Model of an ion on sidebands of two modes: bounds on ⟨σz⟩

A doublet (σz = ±1, σ₊ = σ₋† = |↑⟩⟨↓|) couples to untruncated oscillators a and b. In units of a's quantum,
H = a†a + b†b + 0.5σz + 0.1(a²σ₊ + a†²σ₋) + 0.2(b†σ₊ + bσ₋).
Enclose ⟨σz⟩ in the lowest of the states that H connects to |0,0,↓⟩ (no quanta in a, none in b).

Bounds are rounded outwards (lower ones down, upper ones up), and pivots are rounded down. Widths come from the printed numbers.

a²σ₊ annihilates |0,0,↓⟩, and b†σ₊ and a†²σ₋ alternately generate |0,0,↓⟩, |0,1,↑⟩, |2,1,↓⟩, |2,2,↑⟩, |4,2,↓⟩, …. In this chain d(n) = ⟨n|H|n⟩ and β(n) = ⟨n−1|H|n⟩², counting sites from 0.
|2j,j,↓⟩: d(2j) = 2j + j − 0.5 = 3j − 0.5, β(2j) = 0.01(2j)(2j−1).
|2j,j+1,↑⟩: d(2j+1) = 2j + (j+1) + 0.5 = 3j + 1.5, β(2j+1) = 0.04(j+1).
Thus d = −0.5, 1.5, 2.5, 4.5, 5.5, 7.5, 8.5, 10.5, … and β = 0, 0.04, 0.02, 0.08, 0.12, 0.12, 0.3, 0.16, ….

The lowest state is a trial state for H + εσz, whose lowest level therefore obeys E(ε) ≤ E(0) + ε⟨σz⟩. So E(0) is needed from above, and E(±ε) from below. The state ψ = (10, −1) has Σψ² = 101 and Σdψ² = −50 + 1.5 = −48.5, and the links subtract 2(10√0.04) ≥ 4, so ⟨H⟩ ≤ (−48.5 − 4)/101 ≤ −0.5198. Its own value of σz, (−100 + 1)/101 ≈ −0.980, is no bound.

For ε = 0.05, d(2j) = 3j − 0.55 and d(2j+1) = 3j + 1.55. For any weight q > 0, a link can lower the energy by at most qψ(n)² + (β/q)ψ(n−1)², by a completed square. So H ≥ diag R, with R(n) = d(n) − q(n) − β(n+1)/q(n+1) and q(0) = 0. The weights q(2j) = 1.25(2j) and q(2j+1) = 2(j+1) give
R(2j) = 3j − 0.55 − 1.25(2j) − 0.02 = 0.5j − 0.57,
R(2j+1) = 3j + 1.55 − 2(j+1) − 0.008(2j+1) = 0.984j − 0.458.
Beyond site 3, R(n) ≥ R(4) = 0.43 ≥ x = −0.5691, so there the pivots of H − x, eliminated inwards by p(n) = d(n) − x − β(n+1)/p(n+1), are at least q(n). From q(4) = 5, rounding down:
p(3): 5.1191 − 0.12/5 → 5.0951
p(2): 3.0191 − 0.08/5.0951 → 3.0033
p(1): 2.1191 − 0.02/3.0033 → 2.1124
p(0): 0.0191 − 0.04/2.1124 → 0.0001
All are positive, so E(0.05) ≥ −0.5691.

For ε = −0.05, d(2j) = 3j − 0.45 and d(2j+1) = 3j + 1.45. The same q gives R(2j) = 0.5j − 0.47 and R(2j+1) = 0.984j − 0.558. Beyond site 3, R(n) ≥ R(4) = 0.53 ≥ x = −0.471, and from q(4) = 5:
p(3): 4.921 − 0.12/5 → 4.897
p(2): 3.021 − 0.08/4.897 → 3.0046
p(1): 1.921 − 0.02/3.0046 → 1.9143
p(0): 0.021 − 0.04/1.9143 → 0.0001
So E(−0.05) ≥ −0.471.

Hence ⟨σz⟩ ≥ (−0.5691 + 0.5198)/0.05 = −0.986 and ⟨σz⟩ ≤ (−0.5198 + 0.471)/0.05 = −0.976. With more digits in the energies:
last site kept | ε | lower | upper | width/range of σz
1 | ±0.1 | −0.9830 | −0.9775 | 0.0028
1 | ±0.01 | −0.989 | −0.972 | 0.0085
1 | ±0.001 | −1.06 | −0.90 | 0.080
3 | ±0.1 | −0.9822 | −0.9783 | 0.0020
3 | ±0.01 | −0.98065 | −0.98026 | 2.0e-4
3 | ±0.001 | −0.980476 | −0.980434 | 2.1e-5
5 | ±0.1 | −0.9822 | −0.9783 | 0.0020
5 | ±0.01 | −0.98065 | −0.98026 | 2.0e-4
5 | ±0.001 | −0.980474 | −0.980435 | 2.0e-5

The curvature −E″(0) ≈ 0.038 adds about 0.038|ε| to the width at small ε, while errors in the energies are divided by |ε|. From the row with last site 5 and ε = ±0.001, −0.980474 ≤ ⟨σz⟩ ≤ −0.980435.